SU(4) electrons at fillings 1/2, 3/5 and 7/3 of bilayer graphene's N = 2 Landau level, between two metal gates

Electrons with four degenerate flavours on the infinite plane are confined to bilayer graphene's N = 2 Landau level, with ν particles per flux quantum. Lengths are in magnetic lengths ℓ, and energies in e²/ℓ. Metal planes lie at distance 1.5 on both sides. The pair potential is v(r) = Σⱼ (−1)ʲ/√(r² + 9j²), summed over all integers j, with transform v̂(k) = 2π tanh(1.5k)/k. The level's form factor is F = 1 − (1/2)x + (1/16)x², with x = k². We bound ε, the least interaction energy per particle less the uniform mean field, over all flavour states, in this projected model.

Bounds are rounded outwards: lower ones and their terms down, and upper ones (the trial states' energies) up. Gaps and percentages come from the printed numbers.

The guiding centres Rⱼ have a structure factor s = ⟨|Σⱼ exp(ik·Rⱼ)|²⟩/N ≥ 0, averaged over angles and without the mean density's peak. Write x = k² and [f] = ∫s f exp(−x/2) dx. A particle has on average aₘ = 2ν − 2(−1)ᵐ + [Lₘ] ≥ 0 partners of relative angular momentum m, with Laguerre's Lₘ(x). Swapping a pair's flavours gives −(−1)ᵐ, so the SU(4) generators' structure factor, also nonnegative, has moments [Lₘ]′ = 15/2 − (5/4)aₘ for even m and −15/2 + (3/4)aₘ for odd m. Pairs of holes can't be negative in number either, so aₘ ≥ 20 − 40/ν for odd m and 12 − 24/ν for even m. With U = (1 − (1/2)x + (1/16)x²)² v̂/(4π), ε = ε₀ + [U]/2, where ε₀ = −½∫U exp(−x/2) dx = −0.19942, rounded down. Since s ≥ 0, any W ≤ U has [W] ≤ [U], and any Y ≥ 0 has [Y] ≥ 0. A certificate is a W whose moment the constraints bound from below. Interval arithmetic proves each inequality for all x > 0.

ν = 1/2.
W = 0.00136L₁ + 0.00468L₂ + 0.00463L₄ + 0.00226L₆ + 0.00111L₇ = 0.01404 − 0.05057x + 0.08967x²/2 − 0.10257x³/6 + 0.07738x⁴/24 − 0.03687x⁵/120 + 0.01003x⁶/720 − 0.00111x⁷/5040 ≤ U

x | 0.5 | 1 | 2.1 | 3.3 | 5.3 | 6.3 | 10 | 15
U | 0.3258 | 0.1432 | 0.0171 | 0.0003 | 0.0024 | 0.0218 | 0.8003 | 7.383
W | −0.0020 | −0.0059 | −0.0014 | 0.0002 | 0.0024 | 0.0144 | 0.1417 | 2.601

So [W] = 0.0182 − 0.02808ν + 0.00136a₁ + 0.00468a₂ + 0.00463a₄ + 0.00226a₆ + 0.00111a₇, and ε ≥ −0.1995 + 0.0020 = −0.1975.

ν = 3/5.
W = 0.001913L₂ + 0.001715L₄ + 0.002029L₆ + 0.000684L₇ = 0.006341 − 0.027648x + 0.057002x²/2 − 0.07138x³/6 + 0.05609x⁴/24 − 0.026538x⁵/120 + 0.006817x⁶/720 − 0.000684x⁷/5040 ≤ U

x | 0.5 | 1 | 2.1 | 3.2 | 5.4 | 6.4 | 10 | 15
U | 0.3258 | 0.1432 | 0.0171 | 0.0004 | 0.0032 | 0.0256 | 0.8003 | 7.383
W | −0.0017 | −0.0026 | 0.0010 | 0.0004 | 0.0032 | 0.0155 | 0.0500 | 0.8912

So [W] = 0.009946 − 0.012682ν + 0.001913a₂ + 0.001715a₄ + 0.002029a₆ + 0.000684a₇, and ε ≥ −0.19942 + 0.00116 = −0.19826.

ν = 7/3. No short certificate was found that gains much.

Upper bounds come from Hartree–Fock states with full flavours and one partly filled. Uniform occupation f of a flavour gives its particles fε₀. Each crystal starts as named and is iterated towards self-consistency, which changes its pattern where marked. Two crystals that converged poorly are left out.

State | ν = 1/2 | ν = 3/5 | ν = 7/3
uniform occupation | −0.099 | −0.1196 | −0.1804
stripes | −0.152 (period 4.1) | −0.1604 (period 4.2) | −0.1896 (period 4.3)
triangular Wigner crystal | −0.157 | −0.1681 (of holes) | −0.1919
triangular crystal of 2-particle bubbles | −0.151 | −0.1574 (of holes) | −0.1879
triangular crystal of 3-particle bubbles | −0.140 | −0.1416 (of holes) | −0.1829
triangular crystal of 4-particle bubbles | – | – | −0.1904 (relaxed to another pattern)

Optimized lower bounds follow, first from the pair constraints up to a given m, and last with one group of them left out.

Constraints | ν = 1/2 | ν = 3/5 | ν = 7/3 | Time
s ≥ 0 alone | −0.200 | −0.1995 | −0.1995 | –
m ≤ 1 | −0.200 | −0.1995 | −0.1995 | 0.03 s
m ≤ 3 | −0.200 | −0.1995 | −0.1995 | 0.03 s
m ≤ 5 | −0.200 | −0.1995 | −0.1995 | 0.04 s
m ≤ 7 | −0.198 | −0.1983 | −0.1995 | 0.08 s
m ≤ 11 | −0.198 | −0.1983 | −0.1995 | 0.1 s
m ≤ 15 | −0.198 | −0.1983 | −0.1995 | 0.2 s
m ≤ 19 | −0.198 | −0.1983 | −0.1995 | 0.2 s
m ≤ 19 without aₘ ≥ 0 | −0.200 | −0.1995 | −0.1995 | –
m ≤ 19 without the flavour channel | −0.198 | −0.1983 | −0.1995 | –
m ≤ 19 without hole pairs | – | – | −0.1995 | –

With gaps relative to the best trial energy:
At ν = 1/2, −0.1975 ≤ ε ≤ −0.157 (26%); at maximal polarization, the pair constraints of the one partly filled flavour give no better bound.
At ν = 3/5, −0.19826 ≤ ε ≤ −0.1681 (18%); at maximal polarization, the pair constraints of the one partly filled flavour give ε ≥ −0.1898.
At ν = 7/3, −0.1995 ≤ ε ≤ −0.1919 (4.0%); at maximal polarization, the pair constraints of the one partly filled flavour give ε ≥ −0.1955.

The first amplitudes at the relaxations' optima are uncertified, and 0 means under 0.0005. They're left out for ν = 7/3.

m | 0 | 1 | 2 | 3 | 4 | 5 | 6 | 7
pseudopotential Vₘ | 0.280 | 0.174 | 0.117 | 0.0572 | 0.0494 | 0.0249 | 0.0151 | 0.00973
ν = 1/2: aₘ with pair constraints | 0.08 | 0 | 0 | 4.75 | 0 | 1.51 | 0 | 0
in the best trial state | 0 | 1.17 | 0 | 2.58 | 0 | 1.99 | 0 | 1.50
ν = 3/5: aₘ with pair constraints | 0.29 | 0.34 | 0 | 4.79 | 0 | 2.42 | 0 | 0
in the best trial state | 0 | 1.72 | 0 | 2.67 | 0 | 2.74 | 0 | 2.19